A one-dimensional cluster A₃B₂ with contact forces

The real line holds three bosons A of mass 2 and two bosons B of mass 5. H = Σpᵢ²/2mᵢ + Σgᵢⱼδ(xᵢ − xⱼ) over ten pairs (ħ = 1), where g(AA) = 2, g(AB) = −4 and g(BB) = −1. Is A₃B₂ stable, and where is the bottom E of its spectrum?

Decimal bounds, including those on the margin of stability, are rounded outwards (lower ones down, upper ones up). Percentages come from the printed bounds.

A pair of reduced mass μ has the cusp exp(−κ|x|), with κ = −μg: κ(AA) = −2 × 1 = −2, κ(AB) = 4 × 10/7 = 40/7 and κ(BB) = 1 × 5/2 = 5/2. So AB is bound at −½ × 40/7 × 4 = −80/7 and B₂ is bound at −½ × 5/2 × 1 = −5/4.

Hall–Post: the internal kinetic energy is the sum of the pairs' relative ones with weights (mᵢ + mⱼ)/16, and each weight divides that pair's energy. Dropping the AA repulsion leaves E ≥ −6 × (80/7)/(7/16) − (5/4)/(5/8) = −7778/49 ≥ −158.7347.

Barta: E is at least the least Hψ/ψ of any positive ψ. The product ψ of the ten cusps cancels every δ, and decays in each gap at the rate a = Σκ of the pairs spanning it. With vᵢ = −∂ᵢ ln ψ/mᵢ, the six orderings up to reflection have
ordering | a | v | Hψ/ψ = −Σ½mv² | probability
AAABB | 52/7, 132/7, 240/7, 275/14 | −26/7, −40/7, −54/7, 41/14, 55/14 | −676/49 − 1600/49 − 2916/49 − 8405/392 − 15125/392 = −32533/196 | 0.0640
AABAB | 52/7, 132/7, 219/14, 275/14 | −26/7, −40/7, 9/14, −2, 55/14 | −676/49 − 1600/49 − 405/392 − 4 − 15125/392 = −17653/196 | 0.1403
AABBA | 52/7, 132/7, 219/14, 52/7 | −26/7, −40/7, 9/14, 23/14, 26/7 | −676/49 − 1600/49 − 405/392 − 2645/392 − 676/49 = −13333/196 | 0.3710
ABAAB | 52/7, 219/14, 219/14, 275/14 | −26/7, −23/14, 0, −2, 55/14 | −676/49 − 2645/392 − 4 − 15125/392 = −12373/196 | 0.1691
ABABA | 52/7, 219/14, 219/14, 52/7 | −26/7, −23/14, 0, 23/14, 26/7 | −676/49 − 2645/392 − 2645/392 − 676/49 = −8053/196 | 0.2236
BAAAB | 275/14, 219/14, 219/14, 275/14 | −55/14, 2, 0, −2, 55/14 | −15125/392 − 4 − 4 − 15125/392 = −16693/196 | 0.0320
The least value, in AAABB, proves E ≥ −32533/196 ≥ −165.9847. The probabilities go as 1/Πa, halved for ABABA and BAAAB with no separate mirror image, and averaging with their unrounded values gives E ≤ −71.0844.

The v need not be a gradient. Squaring ∂ᵢ + mᵢvᵢ proves E ≥ −max Σ½mv² whenever the separation speeds of two neighbours, before and after their exchange, add up to at least −2g: −4 for AA, 8 for AB and 2 for BB. The optimum rounds to this, with v reversed and negated in mirror images.
ordering | v | Σ½mv²
AAABB | −1.74, −3.74, −5.74, 1.75, 2.75 | 76.5253
AABAB | −3.2, −5.2, −0.54, −0.03, 3.92 | 76.4259
AABBA | −3.59, −5.59, 0.27, 1.27, 5.32 | 76.6531
ABAAB | −4.57, −2.27, 1.07, −0.93, 4.04 | 76.58095
ABABA | −5.17, −2.14, 0, 2.14, 5.17 | 76.3558
BAAAB | −3.7, 2, 0, −2, 3.7 | 76.45
In AABBA, for instance, AA has 2 × (−2) = −4, AB has 5.86 + 2.14 = 8 with ABABA, BB has 2 × 1 = 2 and BA has 4.05 + 3.95 = 8 with AABAB. Hence E ≥ −76.6531.

For an upper bound, let the rate in a gap depend freely on the two groups that it separates: a = 8.5 for A–A₂B₂, 19.2 for B–A₃B, 18.7 for A₂–AB₂, 17.7 for AB–A₂B and 29.9 for B₂–A₃.
ordering | probability, rounded to sum to 1 | v | Σ½mv² | contacts Σga
AAABB | 0.0934 | −4.25, −5.1, −5.6, 2.14, 3.84 | 123.7 | 17 + 37.4 − 119.6 − 19.2 = −84.4
AABAB | 0.1579 | −4.25, −5.1, 0.2, −0.75, 3.84 | 81.60 | 17 − 74.8 − 70.8 − 76.8 = −205.4
AABBA | 0.3566 | −4.25, −5.1, 0.2, 1.84, 4.25 | 70.70 | 17 − 74.8 − 17.7 − 34 = −109.5
ABAAB | 0.1668 | −4.25, −1.84, 0, −0.75, 3.84 | 63.95 | −34 − 70.8 + 35.4 − 76.8 = −146.2
ABABA | 0.1884 | −4.25, −1.84, 0, 1.84, 4.25 | 53.05 | −34 − 70.8 − 70.8 − 34 = −209.6
BAAAB | 0.0369 | −3.84, 0.75, 0, −0.75, 3.84 | 74.85 | −76.8 + 35.4 + 35.4 − 76.8 = −82.8
The unrounded entries give E ≤ −73.2039, and sums of 3, 8 and 24 such functions, with identical particles told apart and then symmetrized, give −73.8107, −74.2435 and −74.4463 (6.6 s).

Against E ≤ −74.4463, relative gaps are 113% for Hall–Post, 123% for Barta and 2.8% for the unrounded v, whose bound is −76.5308 (20 ms). Dropping the AA repulsion lowers that to −101.332. Uncertified, the optimum's multipliers (and the trial state) give probability 0.333 (0.340) to AABBA, 0.181 (0.177) to AABAB and 0.145 (0.175) to ABABA, the trial state's three likeliest orderings, while ⟨δ⟩ is 3.20 (3.58) for AA, 6.85 (6.76) for AB and 7.81 (8.01) for BB.

The same bound on the fragments gives thresholds of at least −56.6910 for A + A₂B₂, at least −31.2500 for A₂ + AB₂, at least −30.4606 for AB + A₂B, at least −24.2076 for B + A₃B and −5/4 for B₂ + A₃. So A₃B₂ is stable, by at least 17.7553, or about 24% of |E|.